Is there a gap in a qutrit chain with the moves 01 ↔ 10 and 12 ↔ 21?

Each site of an infinite chain has the states |0⟩, |1⟩, |2⟩, and H = Σhᵢ, where hᵢ acts on 2 consecutive sites as 2P₁ + P₂ + (1/2)P₃, with orthogonal projectors on
P₁: |01⟩ − 2|10⟩
P₂: 2|12⟩ − |21⟩
P₃: |11⟩
Bound Δ, the infimum of the positive spectrum over all finite defects and domain walls between zero-energy states.

All bounds are rounded outwards (lower ones down, upper ones up). The percentage after “at least” comes from the printed bounds, and is rounded down.

The moves conserve the counts N(1) and N(2). Up to period 3, the repeating patterns on which no term acts are 0, 2, 02, 002 and 022.

Upper bounds. H maps a finite defect in such patterns only to other shapes and positions of it, and any positive level among these is at least Δ (z is the Bloch phase per step, tried at ±1). A search of hundreds of defects for low levels gave these examples:
- …000 1 000… only hops, in steps of 1. On it 5H = 10 − 4z − 4z⁻¹. At z = 1 this is 2/5.
- …0202 1 0202… and …2020 1 2020… form a closed class, which travels in steps of 2. On it 5H = [[9,−2−4z⁻¹], [−2−4z,6]]. At z = 1 the lowest level is (15 − 3√17)/10 ≤ 0.2631.
- …222 1 222… only hops, in steps of 1. On it 5H = 5 − 2z − 2z⁻¹. At z = 1 this is 1/5.

On 3 sites, h₁+h₂ splits the strings on which it acts into connected classes:
001 010 100: [[2,−4,0], [−4,10,−4], [0,−4,8]]/5, eigenvalues 0, 6/5, 14/5
011 101 110: [[9,−8,0], [−8,20,−8], [0,−8,21]]/10, characteristic polynomial 100x³ − 500x² + 661x − 186, eigenvalues 0.385, 1.61, 3.01
012 021 102 (and 1 more with this spectrum): [[6,−2,−4], [−2,1,0], [−4,0,8]]/5, characteristic polynomial x(25x² − 75x + 42), eigenvalues 0, (15 − √57)/10, (15 + √57)/10
111: 1
112 121 211: [[13,−4,0], [−4,10,−4], [0,−4,7]]/10, characteristic polynomial (x − 1)(100x² − 200x + 59), eigenvalues (10 − √41)/10, 1, (10 + √41)/10
122 212 221: [[4,−2,0], [−2,5,−2], [0,−2,1]]/5, eigenvalues 0, 3/5, 7/5

On 4 sites, h₁+h₂+h₃ has these lowest classes:
0112 0121 0211 1012 1021 1102: [[17,−4,0,−8,0,0], [−4,14,−4,0,−8,0], [0,−4,7,0,0,0], [−8,0,0,28,−4,−8], [0,−8,0,−4,18,0], [0,0,0,−8,0,21]]/10, eigenvalues 0.313, 0.836, 1.36, 1.87, …
1120 1201 1210 2011 2101 2110: [[13,0,−4,0,0,0], [0,12,−8,0,−4,0], [−4,−8,26,0,0,−4], [0,0,0,9,−8,0], [0,−4,0,−8,22,−8], [0,0,−4,0,−8,23]]/10, eigenvalues 0.335, 0.793, 1.27, 1.82, …
1122 1212 1221 2112 2121 2211: [[13,−4,0,0,0,0], [−4,18,−4,−4,0,0], [0,−4,10,0,−4,0], [0,−4,0,15,−4,0], [0,0,−4,−4,12,−4], [0,0,0,0,−4,7]]/10, characteristic polynomial (50x² − 175x + 134)(100x⁴ − 400x³ + 543x² − 286x + 47), eigenvalues 0.301, 0.714, (35 − 3√17)/20, 1.29, …

Lower bounds. Let εₘ be the least nonzero level of m consecutive terms with open ends. Terms more than 1 apart commute, so their products are ≥ 0, and ‖h‖ ≤ 2. Squaring the block and adding its translates, as Knabe did, then gives Δ ≥ (mεₘ − 2)/(m − 1), which no length below makes positive. Gosset and Mozgunov's weights j(m + 1 − j) on the terms give (ε₇ − 1/6) at m = 7. A semidefinite program also finds a γ for which H² − γH splits into positive m-term pieces and positive distant products, so Δ ≥ γ.
m | largest matrix | εₘ ≥ | in the class of | Gosset–Mozgunov | unknowns in the program | γ | seconds
2 | 3 | 0.3596 | 112 | none | 3 | 0.199999 | 0.02
3 | 6 | 0.3014 | 1122 | none | – | not run | <0.01
4 | 10 | 0.2711 | 11222 | none | – | not run | 0.02
5 | 20 | 0.2532 | 112222 | none | – | not run | 0.04
6 | 35 | 0.2415 | 1122222 | 0.0282 | – | not run | 0.1
7 | 70 | 0.2335 | 11222222 | 0.0668 | – | not run | 0.3

A short certificate, checked exactly, is M = {h₁,h₂} + ΣᵢΣ_P aᵢ(P) g(P) Pᵢ ≥ 0, where h = Σg(P) P:
projector | g | a₁, a₂ | g − Σa
P₁ | 2 | 1, 4/5 | 1/5
P₂ | 1 | 2/5, 2/5 | 1/5
P₃ | 1/2 | −1/2, 4/5 | 1/5
The anticommutators have total weight 1 at distance 1, as in H², and farther terms commute and have products ≥ 0. So the translates of M add up to at most H² − (1/5)H, and Δ ≥ 1/5. On each class of connected states on which a term acts, M is
001 010 100: [[8,−24,16], [−24,74,−52], [16,−52,40]]/25, characteristic polynomial x(625x² − 3050x + 336), eigenvalues 0, (61 − √3385)/25, (61 + √3385)/25
011 101 110: [[120,−152,64], [−152,320,−232], [64,−232,263]]/100, characteristic polynomial 12500x³ − 87875x² + 91370x − 9588, eigenvalues 0.118, 1.12, 5.79
012 021 102: [[34,−8,−36], [−8,2,8], [−36,8,40]]/25, characteristic polynomial x(625x² − 1900x + 84), eigenvalues 0, (38 − 4√85)/25, (38 + 4√85)/25
111: 13/20
112 121 211: [[87,−68,16], [−68,72,−44], [16,−44,68]]/100, characteristic polynomial 2500x³ − 5675x² + 2565x − 51, eigenvalues 0.0208, 0.590, 1.66
120 201 210: [[8,8,−20], [8,8,−20], [−20,−20,50]]/25, eigenvalues 0 (×2), 66/25
122 212 221: [[8,−12,4], [−12,18,−6], [4,−6,2]]/25, eigenvalues 0 (×2), 28/25

The certificate meets the last defect's level, so Δ = 1/5 exactly. The level ε₇ exceeds Δ by at least 16%.